CN¹²⁺ at a bond length of 1.5, lowest π state: a lower bound from the local energy of a combination of Slater functions

An electron moves around these fixed nuclei, with positions (x, y, z) in bohr:
  1: charge 7 at (0, 0, −0.58)
  2: charge 6 at (0, 0, 0.92)
E is the lowest level that is odd in x. In atomic units, without the constant repulsion between the nuclei, H = −∇²/2 + V, where V is the sum over the nuclei of −(charge)/(distance from the nucleus). The lowest such state is χ = x times a positive function, as it has no nodes beyond those that its symmetry forces. Since ∇²χ = 0, ∇²(χf) = χΔf, where Δf = ∇²f + 2∇χ·∇f/χ.
A variational calculation with many Gaussians gives E ≈ −10.180 (computed). The task is to prove a lower bound without a basis set.

Terms that are alike share a coefficient, and are written as sums:
  Σ is over all the nuclei
  Σ_A is over nucleus 1
  Σ_B is over nucleus 2
  Σ_K is over the pair (1, 2), 1.5 apart
Inside a sum, a is the electron's distance from the first nucleus and b from the second. So |∇a| = 1 and Δa = 4/a, and c = ∇a·∇b is the cosine of the angle between the directions to the two nuclei. Also r² = x² + y² + z².

For a positive function P, which may have cusps but no kink across a surface, the local energy of φ = χP is
  W = Hφ/φ = V − ΔP/(2P).
For any state ψ of this symmetry, integration by parts gives ⟨ψ|H − W|ψ⟩ = ∫|∇ψ − ψ∇φ/φ|²/2 ≥ 0, so E ≥ inf W (Barta's inequality). If P is a linear combination of fixed functions, W ≥ a given bound is one linear constraint on the coefficients for each point, so the best bound comes from linear programs, and needs no integrals. Only a few constraints are active. Adding a multiple of f to P changes W at the rate ((V − W)f − Δf/2)/P. The sum of these rates, weighted by the active constraints' Lagrange multipliers, is the rate at which the best bound starts to change, so it gives the coefficient's sign. The exception is an f that outgrows P far away, as a negative coefficient would then make P negative. Limits are for ε → 0⁺. Where W diverges, the constraint is that its leading coefficient is not negative, and the rates are those of that coefficient. The rates use the printed coefficients. Multipliers and optimized values are only computed. The multipliers add up to 1, apart from those where W diverges, and negligible ones are left out. “Proved” means that P > 0 and W ≥ the bound were verified for all configurations by interval arithmetic on boxes, with 1/r as a coordinate far away, and with each pole bounded through its coefficient. Proved bounds are rounded down, and the gaps and their percentages come from the bounds and E as printed.

Far away, W tends to −k²/2 if P falls off as exp(−kr), so the bound can only approach E if k ≤ √(−2E) ≈ 4.51. Start with equal orbitals on all the nuclei, P = Σ(exp(−3.9a)). At a nucleus, W has a pole with coefficient 7.8/P minus the charge. For one nucleus of each kind:
  nucleus 1: P ≈ 1.003, coefficient 0.777
  nucleus 2: P ≈ 1.003, coefficient 1.777
No pole is negative, and E ≥ −14.6 is proved, which leaves a gap of 4.4 to the computed E. W is lowest at (0, 0, 0.1), 0.68 from nucleus 1, which is constraint (1).

Each new term comes from a scan of simple ones, with exponents and constants sized from the variational calculation. Every candidate in turn is added, with all the coefficients roughly optimized, and is set aside if that fails or makes them very large. One of the rest is picked by how close its bound comes to the computed E, with a penalty for a long formula. The other candidates shown are sampled afterwards, favouring those that gain, but leaving out any that beat it or nearly tie. Pairs of the candidates shown are tried too, though some may be skipped. A pair is kept only if it looks clearly better than those tried that include the term picked and have no tiny coefficient. The search also tries dropping a term that it added earlier. These tries are reported only when they are adopted.

Round 1. About 50 candidates are tried for a term βf, including these:
  f = z² exp(−3.9√(1 + r²))/(1 + r²), Δf = (2/(1 + r²) − 35.1z²/((1 + r²)√(1 + r²)) − 18z²/(1 + r²)² + 15.21r²z²/(1 + r²)² + 19.5r²z²/((1 + r²)²√(1 + r²)) + 8r²z²/(1 + r²)³) exp(−3.9√(1 + r²)).
  f = z exp(−3.9√(1 + r²))/(1 + r²), Δf = (−27.3z/((1 + r²)√(1 + r²)) − 14z/(1 + r²)² + 15.21r²z/(1 + r²)² + 19.5r²z/((1 + r²)²√(1 + r²)) + 8r²z/(1 + r²)³) exp(−3.9√(1 + r²)).
  f = Σ_K(exp(−0.78a − 3.12b)), Δf = Σ_K((−3.12/a − 12.48/b + 0.6084(17 + 8c)) exp(−0.78a − 3.12b)).
  f = z exp(−6√(1 + r²)), Δf = (36r²z/(1 + r²) + 6r²z/((1 + r²)√(1 + r²)) − 42z/√(1 + r²)) exp(−6√(1 + r²)).
  f = Σ_K(exp(−1.95a − 1.95b)/(a + b)), Δf = Σ_K((−7.8/(a(a + b)) − 7.8/(b(a + b)) + 7.605(1 + c)/(a + b) − 4/(a(a + b)²) − 4/(b(a + b)²) + 7.8(1 + c)/(a + b)² + 4(1 + c)/(a + b)³) exp(−1.95a − 1.95b)).
  f = exp(−6√(1 + r²)), Δf = (36r²/(1 + r²) + 6r²/((1 + r²)√(1 + r²)) − 30/√(1 + r²)) exp(−6√(1 + r²)).
One more from the sample is left out, because its weighted sum of rates is unreliable.
With all the coefficients optimized again:
  f | rate at (1) | best β | bound
  z² exp(−3.9√(1 + r²))/(1 + r²) | −0.14 | −4.0 | −14.4
  z exp(−3.9√(1 + r²))/(1 + r²) | 0.30 | 3.8 | −13.8
  Σ_K(exp(−0.78a − 3.12b)) | 1.6 | 2.5 | −13.1
  z exp(−6√(1 + r²)) | 0.038 | 30 | −13.8
  Σ_K(exp(−1.95a − 1.95b)/(a + b)) | 3.5 | 6.8 | −11.0
  exp(−6√(1 + r²)) | 0.25 | 33 | −11.3
Keep Σ_K(exp(−1.95a − 1.95b)/(a + b)), so that P = Σ(exp(−3.9a)) + β Σ_K(exp(−1.95a − 1.95b)/(a + b)).
With β = 7, E ≥ −10.96 is proved, which leaves a gap of 0.78.
At the optimum, the active constraint is:
  (1) (0.81, 0, −0.34), 0.84 from nucleus 1: multiplier 1

Round 2. About 50 candidates are tried for a term γf, including these:
  f = Σ_K((a + b)² exp(−1.95a − 1.95b)), Δf = Σ_K((8(a + b)/a − 7.8(a + b)²/a + 8(a + b)/b − 7.8(a + b)²/b + 4(1 + c) − 15.6(1 + c)(a + b) + 7.605(1 + c)(a + b)²) exp(−1.95a − 1.95b)). It outgrows P far away, so γ ≥ 0.
  f = exp(−3.9√(0.3 + r²)), Δf = (15.21r²/(0.3 + r²) + 3.9r²/((0.3 + r²)√(0.3 + r²)) − 19.5/√(0.3 + r²)) exp(−3.9√(0.3 + r²)).
  f = Σ_K(a² exp(−3.9b)), Δf = Σ_K((10 − 15.6a²/b + 15.21a² − 15.6ac) exp(−3.9b)). It outgrows P far away, so γ ≥ 0.
  f = z² exp(−3.9√(1 + r²))/(1 + r²).
  f = Σ_K(exp(−3.12a − 0.78b)), Δf = Σ_K((−12.48/a − 3.12/b + 0.6084(17 + 8c)) exp(−3.12a − 0.78b)).
With all the coefficients optimized again:
  f | rate at (1) | best γ | bound
  Σ_K((a + b)² exp(−1.95a − 1.95b)) | 1.3 | 0.087 | −10.90
  exp(−3.9√(0.3 + r²)) | 0.31 | 0.53 | −10.82
  Σ_K(a² exp(−3.9b)) | −0.24 | no gain (meaning under about 1% of what is left to gain)
  z² exp(−3.9√(1 + r²))/(1 + r²) | 0.0040 | no gain
  Σ_K(exp(−3.12a − 0.78b)) | 0.39 | 1.0 | −10.72
Keep Σ_K(exp(−3.12a − 0.78b)), so that P = Σ(exp(−3.9a)) + β Σ_K(exp(−1.95a − 1.95b)/(a + b)) + γ Σ_K(exp(−3.12a − 0.78b)).
With γ = 1 and β = 6.6, E ≥ −10.72 is proved, which leaves a gap of 0.54.
At the optimum, the active constraints are:
  (1) (1.1, 0, 0.3), 1.3 from nucleus 2: multiplier 0.89
  (2) (0.15, 0, −0.71), 0.20 from nucleus 1: multiplier 0.11

Round 3. So far k = 3.9. Try other values in P = Σ(exp(−ka)) + β Σ_K(exp(−0.5ka − 0.5kb)/(a + b)) + γ Σ_K(exp(−0.8ka − 0.2kb)), optimizing the coefficients for each:
  k = 3.2: −12.22
  k = 3.6: −10.99
  k = 3.9: −10.72
  k = 4.2: −11.25
  k = 4.5: −11.97
So k stays at 3.9.

Round 4. About 50 candidates are tried for a term δf, including these:
  f = Σ_A(exp(−6a)), Δf = Σ_A((36 − 24/a) exp(−6a)).
  f = Σ_K((a + b)² exp(−1.95a − 1.95b)). It outgrows P far away, so δ ≥ 0.
  f = Σ_K(exp(−1.95a − 3.9b)), Δf = Σ_K((−7.8/a − 15.6/b + 3.8025(5 + 4c)) exp(−1.95a − 3.9b)).
  f = Σ_K(exp(−3.9a − 1.95b)), Δf = Σ_K((−15.6/a − 7.8/b + 3.8025(5 + 4c)) exp(−3.9a − 1.95b)).
  f = Σ_K(ab exp(−5a − 5b)), Δf = Σ_K((4a/b + 4b/a − 10a(3 + c) − 10b(3 + c) + 2c + 50ab(1 + c)) exp(−5a − 5b)).
  f = Σ_B(exp(−6a)), Δf = Σ_B((36 − 24/a) exp(−6a)).
  f = Σ_B(exp(−10a)), Δf = Σ_B((100 − 40/a) exp(−10a)).
With all the coefficients optimized again:
  f | rates at (1), (2) | weighted sum | best δ | bound
  Σ_A(exp(−6a)) | −0.061, 6.1 | 0.62 | 0.23 | −10.69
  Σ_K((a + b)² exp(−1.95a − 1.95b)) | 4.0, −2.5 | 3.3 | 0.12 | −10.58
  Σ_K(exp(−1.95a − 3.9b)) | −0.038, −0.030 | −0.037 | −5.5 | −10.54
  Σ_K(exp(−3.9a − 1.95b)) | −0.032, −0.041 | −0.033 | −2.5 | −10.66
  Σ_K(ab exp(−5a − 5b)) | −0.0010, −0.00094 | −0.00099 | −230 | −10.48
  Σ_B(exp(−6a)) | −0.13, −0.0030 | −0.12 | −0.26 | −10.68
  Σ_B(exp(−10a)) | −0.0037, −0.0000072 | −0.0033 | no gain
Keep Σ_K(ab exp(−5a − 5b)), so that P = Σ(exp(−3.9a)) + β Σ_K(exp(−1.95a − 1.95b)/(a + b)) + γ Σ_K(exp(−3.12a − 0.78b)) + δ Σ_K(ab exp(−5a − 5b)).
With δ = −230, γ = 1.2 and β = 5.6, E ≥ −10.5 is proved, which leaves a gap of 0.32.
At the optimum, the active constraints are:
  (1) (1.1, 0, 0.4), 1.2 from nucleus 2: multiplier 0.51
  (2) (0.4, 0, −0.6), 0.40 from nucleus 1: multiplier 0.42
  (3) (0.2, 0, 0.2), 0.75 from nucleus 2: multiplier 0.07

Round 5. About 50 candidates are tried for a term ηf, including these:
  f = Σ_B(a³ exp(−3.9a)), Δf = Σ_B((18a − 39a² + 15.21a³) exp(−3.9a)). It outgrows P far away, so η ≥ 0.
  f = Σ_A(exp(−3.9a)), Δf = Σ_A((15.21 − 15.6/a) exp(−3.9a)).
  f = Σ_B(exp(−3.9a)/(2 + a)), Δf = Σ_B((−15.6/(a(2 + a)) + 15.21/(2 + a) − 4/(a(2 + a)²) + 7.8/(2 + a)² + 2/(2 + a)³) exp(−3.9a)).
  f = Σ_B(a exp(−6a)), Δf = Σ_B((4/a − 36 + 36a) exp(−6a)).
  f = Σ_K(ab exp(−1.95a − 1.95b)), Δf = Σ_K((4a/b + 4b/a − 3.9a(3 + c) − 3.9b(3 + c) + 2c + 7.605ab(1 + c)) exp(−1.95a − 1.95b)). It outgrows P far away, so η ≥ 0.
With all the coefficients optimized again:
  f | rates at (1), (2), (3) | weighted sum | best η | bound
  Σ_B(a³ exp(−3.9a)) | 1.8, −0.22, −0.33 | 0.80 | 0.056 | −10.46
  Σ_A(exp(−3.9a)) | −0.18, 0.61, −0.67 | 0.12 | 1.1 | −10.43
  Σ_B(exp(−3.9a)/(2 + a)) | −0.12, −0.024, −0.29 | −0.092 | −1.3 | −10.36
  Σ_B(a exp(−6a)) | −0.11, −0.0063, −0.12 | −0.067 | −1.4 | −10.41
  Σ_K(ab exp(−1.95a − 1.95b)) | 1.0, −0.34, −0.13 | 0.36 | 0.072 | −10.47
Keep Σ_B(exp(−3.9a)/(2 + a)), so that P = Σ(exp(−3.9a)) + β Σ_K(exp(−1.95a − 1.95b)/(a + b)) + γ Σ_K(exp(−3.12a − 0.78b)) + δ Σ_K(ab exp(−5a − 5b)) + η Σ_B(exp(−3.9a)/(2 + a)).
With η = −1.29, δ = −180, γ = 1.4 and β = 4.36, E ≥ −10.365 is proved, which leaves a gap of 0.19.
At the optimum, the active constraints are:
  (1) (1.1, 0, 0.3), 1.3 from nucleus 2: multiplier 0.466
  (2) (0.4, 0, −0.6), 0.40 from nucleus 1: multiplier 0.46
  (3) (0.2, 0, 0.2), 0.75 from nucleus 2: multiplier 0.07
  (4) (0, 0, 1.01), 0.090 from nucleus 2: multiplier 0.004

Round 6. About 50 candidates are tried for a term ζf, including these:
  f = Σ_B(exp(−3.9a)), Δf = Σ_B((15.21 − 15.6/a) exp(−3.9a)).
  f = Σ_K((b² − a²) exp(−6b)), Δf = Σ_K((24a²/b − 48b − 36a² + 24ac + 36b²) exp(−6b)).
  f = Σ_B(exp(−3.9a)/(0.5 + a)), Δf = Σ_B((−15.6/(a(0.5 + a)) + 15.21/(0.5 + a) − 4/(a(0.5 + a)²) + 7.8/(0.5 + a)² + 2/(0.5 + a)³) exp(−3.9a)).
  f = Σ_B(exp(−6a)).
With all the coefficients optimized again:
  f | rates at (1), (2), (3), (4) | weighted sum | best ζ | bound
  Σ_B(exp(−3.9a)) | −0.24, −0.080, −0.85, 35 | −0.068 | −0.23 | −10.353
  Σ_K((b² − a²) exp(−6b)) | 0.26, −0.0069, 0.91, −240 | −0.78 | −0.033 | −10.332
  Σ_B(exp(−3.9a)/(0.5 + a)) | −0.43, −0.043, −0.99, 150 | 0.31 | 0.13 | −10.331
  Σ_B(exp(−6a)) | −0.17, −0.0046, −0.42, 85 | 0.23 | 0.14 | −10.328
Keep Σ_B(exp(−6a)), so that P = Σ(exp(−3.9a)) + β Σ_K(exp(−1.95a − 1.95b)/(a + b)) + γ Σ_K(exp(−3.12a − 0.78b)) + δ Σ_K(ab exp(−5a − 5b)) + η Σ_B(exp(−3.9a)/(2 + a)) + ζ Σ_B(exp(−6a)).
With ζ = 0.14, η = −1.74, δ = −170, γ = 1.4 and β = 4.11, E ≥ −10.333 is proved, which leaves a gap of 0.15.

So far, P = Σ(exp(−3.9a)) + 4.11 Σ_K(exp(−1.95a − 1.95b)/(a + b)) + 1.4 Σ_K(exp(−3.12a − 0.78b)) − 170 Σ_K(ab exp(−5a − 5b)) − 1.74 Σ_B(exp(−3.9a)/(2 + a)) + 0.14 Σ_B(exp(−6a))
gives E ≥ −10.333. The gap is 1.5% of the binding energy, −E.

The search went further. Those steps are left out, as each gained little or was not proved, but they did lead to a better bound. The best one proved is E ≥ −10.316, which leaves a gap of 0.14, and comes from
  P = Σ(exp(−3.9a)) + 3.38 Σ_K(exp(−1.95a − 1.95b)/(a + b)) + 1.65 Σ_K(exp(−3.12a − 0.78b)) − 130 Σ_K(ab exp(−5a − 5b)) − 2.03 Σ_B(exp(−3.9a)/(2 + a)) + 0.26 Σ_B(exp(−6a)) + 0.3 Σ_K(exp(−0.78a − 3.12b)).